Borromean windows of AABB and its parts, in barrier-ringed wells

Particles move in the three-dimensional continuum at zero total momentum, with H = Σkᵢpᵢ² + gΣxᵢⱼ v(rᵢⱼ), p = −i∇ and v(r) = −exp(−r²) + 0.3 exp(−(r/2)²). Here k = ħ²/2m is 1/3 for A and 1 for B, and x is 0.4 for AA, 1 for AB and 0 for BB. Like particles are bosons. For AAB, ABB and AABB, numbered as written, bound the critical g above which H has negative spectrum. Which can be bound while none of their parts is?

Bounds are rounded outwards (lower ones down, upper ones up), which can only narrow a proved window. The table's ratios come from the printed bounds, and are also rounded outwards.

Counting nodes at zero energy shows that p² + gv first binds at g₀ ∈ [8.9724, 8.9725]. So a pair binds at g₀(kᵢ + kⱼ)/x, which is in [14.954, 14.955] for AA and [11.963, 11.964] for AB.
If the kinetic energy T is at least Σaᵢⱼpᵢⱼ², with each pᵢⱼ conjugate to rᵢⱼ, then H ≥ 0 for g ≤ g₀ min(a/x). The naive shares (kᵢ + kⱼ)/(number of bodies − 1) drop each pair's overall motion, and Hall and Post's (kᵢ + kⱼ)(mᵢ + mⱼ)/Σm do not. Better still, take a simplex with squared edges Dᵢⱼ, put (Dⱼₗ − Dᵢₗ)/2Dᵢⱼ of each spectator's pₗ into pᵢⱼ, match T whenever pᵢ = −pⱼ and the rest vanish, and tune D until a is nearly proportional to x. Shares and their equations are exact rationals, used unrounded, and decimals of a/x are rounded down. In the other direction, a trial state has negative energy above g = ⟨T⟩/⟨−Σxv⟩.

AAB. For AA and AB, the naive a/x = (5/6, 2/3) gives 5.981, and Hall and Post's (10/7, 16/21) gives 6.836. Edges D₁₂ = 17 and D₁₃ = 21 give p₁₂ = (p₁ − p₂)/2 and p₁₃ = (p₁ − p₃)/2 + (2/21)p₂. Matching needs
a₁₂ + 0.3277 a₁₃ ≈ 0.6667
(1/4) a₁₂ + 1.3543 a₁₃ ≈ 1.333
so T ≈ 0.3662 p₁₂² + 0.9169 (p₁₃² + p₂₃²). Now a/x ≥ (0.9155, 0.9169), and nothing binds up to 8.214.

ABB. For AB, the naive a/x = 2/3 gives 5.981, and Hall and Post's 16/15 gives 9.570. Edges D₁₂ = 35 and D₂₃ = 61 give p₁₂ = (p₁ − p₂)/2 + (13/35)p₃ and p₂₃ = (p₂ − p₃)/2. Matching needs
1.0165 a₁₂ + (1/4) a₂₃ ≈ 1.333
1.5188 a₁₂ + a₂₃ ≈ 2
so T ≈ 1.309 (p₁₂² + p₁₃²) + 0.01260 p₂₃². Now a/x ≥ 1.308, and nothing binds up to 11.735.

AABB. For AA and AB, the naive a/x = (5/9, 4/9) gives 3.987, and Hall and Post's (5/4, 2/3) gives 5.981. Edges D₁₂ = 39, D₁₃ = 61 and D₃₄ = 95 give p₁₂ = (p₁ − p₂)/2, p₁₃ = (p₁ − p₃)/2 + (11/61)p₂ + (17/61)p₄ and p₃₄ = (p₃ − p₄)/2. Matching needs
a₁₂ + 0.4088 a₁₃ ≈ 0.6667
(1/4) a₁₂ + 1.5215 a₁₃ + (1/4) a₃₄ ≈ 1.333
2.4254 a₁₃ + a₃₄ ≈ 2
so T ≈ 0.3315 p₁₂² + 0.8201 (p₁₃² + p₁₄² + p₂₃² + p₂₄²) + 0.01102 p₃₄². Now a/x ≥ (0.8286, 0.8200), and nothing binds up to 7.357.

Sums of correlated Gaussians (their number and time in brackets) give upper bounds. The last column is the critical g relative to the g at which one of the cluster's pairs first binds, so it is at most 1.
cluster | critical g ≥ | ≤, small basis | ≤, large basis | ratio
AAB | 8.214 | 8.635 (8, 0.2 s) | 8.634 (32, 0.9 s) | [0.686, 0.722]
ABB | 11.735 | 11.880 (8, 0.1 s) | 11.875 (32, 0.9 s) | [0.980, 0.993]
AABB | 7.357 | 7.807 (10, 0.4 s) | 7.806 (48, 7.5 s) | [0.614, 0.653]
AAB is bound with no bound part for 8.634 < g ≤ 11.963. ABB is bound with no bound part for 11.875 < g ≤ 11.963. AABB is bound with no bound part for 7.806 < g ≤ 8.214.